Diffusion coefficient of an exclusion process whose hops depend on four neighbours

Each site of an infinite chain is empty (0) or holds a particle (1). Strings of adjacent sites change at these rates:
001001 ⇌ 000101: 1 both ways
001010 ⇌ 000110: 1 both ways
001011 ⇌ 000111: 1 both ways
011000 ⇌ 010100: 1 both ways
011001 ⇌ 010101: 5 both ways
011010 ⇌ 010110: 5 both ways
011011 ⇌ 010111: 5 both ways
101000 ⇌ 100100: 1 both ways
101001 ⇌ 100101: 5 both ways
101010 ⇌ 100110: 5 both ways
101011 ⇌ 100111: 5 both ways
111000 ⇌ 110100: 1 both ways
111001 ⇌ 110101: 5 both ways
111010 ⇌ 110110: 5 both ways
In equilibrium the sites are independent, and 0, 1 have probabilities 2/3, 1/3. Particles are conserved, so there is no gap: if nothing else is conserved, hydrodynamics predicts that a wave of small wave number k relaxes at the rate Dk². Bound the Green–Kubo coefficient D.

Bounds are rounded outwards (lower ones down, upper ones up). Percentages come from the printed bounds, and the one after “at least” is rounded down.

The density is 1/3, and the particle number's variance per site is χ = 2/9. By the Varadhan–Spohn formula, Dχ is the infimum of ΣPc(d + δG)². The sum is over the forward moves, of probability P, rate c and particle displacement d, and δG is the change in any weighted count G of local patterns. G = 0 gives Dχ ≤ (16/729) + (16/729) + (8/729) + (16/729) + (8/729)(5) + (8/729)(5) + (4/729)(5) + (16/729) + (8/729)(5) + (8/729)(5) + (4/729)(5) + (8/729) + (4/729)(5) + (4/729)(5) = 320/729, so D ≤ 160/81.

Upper bounds. Let N count a pattern, with * for any site. Scaling one count optimally removes b²/A, where b = ΣPc·d·δG and A = ΣPc·δG². For G = N(1*11) − N(11*1), the flux Pc splits by (d, δG) as (1, −1): 640/6561, (1, 0): 136/729, (1, 1): 272/2187, (1, 2): 200/6561. The distinct gains from a pattern of up to 5 sites that contains no 0, alone or less its mirror image:
G | b | A | D ≤
N(1*11) | 32/729 | 1088/6561 | 1.924
N(1**11) | 56/6561 | 0.2540 | 1.975
N(1*111) | 56/6561 | 0.06747 | 1.971
N(1*11) − N(11*1) | 64/729 | 752/2187 | 1.875
N(1**11) − N(11**1) | 112/6561 | 0.2197 | 1.970
N(1*111) − N(111*1) | 112/6561 | 0.09700 | 1.962
Together, N(1*11) − N(11*1), N(1**11) − N(11**1) and N(1*111) − N(111*1) have A = [[20304,−6480,4608], [−6480,12976,2752], [4608,2752,5728]]/59049 and b = (64/729, 112/6561, 112/6561). The weights −A⁻¹b = (−0.471, −0.396, 0.393) remove b·A⁻¹b, and give D ≤ 1.789.

Lower bounds. Take other reversible rates a, of either sign, on the same moves, such that forward minus backward rates in a window equal h(window less its last site) − h(window less its first). Then ΣPa·δG = 0 for every G, and Cauchy–Schwarz gives Dχ ≥ (ΣPad)²/Σ(Pa²/c).
With each rule padded to 6 sites, take a = 4 for 001001→000101, 5 for 001010→000110, 3 for 001011→000111, 5 for 011000→010100, 9 for 011001→010101, 4 for 011010→010110, 2 for 011011→010111, 4 for 101000→100100, 8 for 101001→100101, 9 for 101010→100110, 7 for 101011→100111, 3 for 111000→110100, 7 for 111001→110101, 2 for 111010→110110. Then h = 4[**1*1] + 5[**11*] − 6[**111] − 4[*1**1] − [*1*1*] + 6[*1*11] + 5[*11**] − 6[*111*] − 4[1**1*] + 4[1*1**] + 6[11*1*] − 6[111**], where brackets test a pattern. So Dχ ≥ (8/9)²/(1928/729), and D ≥ 324/241.

Optimizing over all patterns, or all such rates, within a window:
sites | independent choices of a | D ≥ | D ≤ | seconds
2 | – | – | 1.976 | <0.01
3 | – | – | 1.976 | <0.01
4 | – | – | 1.875 | <0.01
5 | – | – | 1.789 | 0.01
6 | 2 | 1.345 | 1.691 | 0.03
7 | – | – | 1.676 | 0.2
8 | 6 | 1.484 | 1.669 | 0.7
10 | 22 | 1.564 | – | 1

So 1.564 ≤ D ≤ 1.669, a width of 6.3% of the upper bound. The uncorrelated estimate G = 0 is too high by at least 18%. With the same rates at other densities (a on 8 sites, G on 7):
density | bound from G = 0 | D ≥ | D ≤
1/19 | 0.2365 | 0.2149 | 0.2183
1/7 | 0.7397 | 0.6035 | 0.6349
3/5 | 3.149 | 2.527 | 2.862
9/11 | 2.499 | 2.245 | 2.379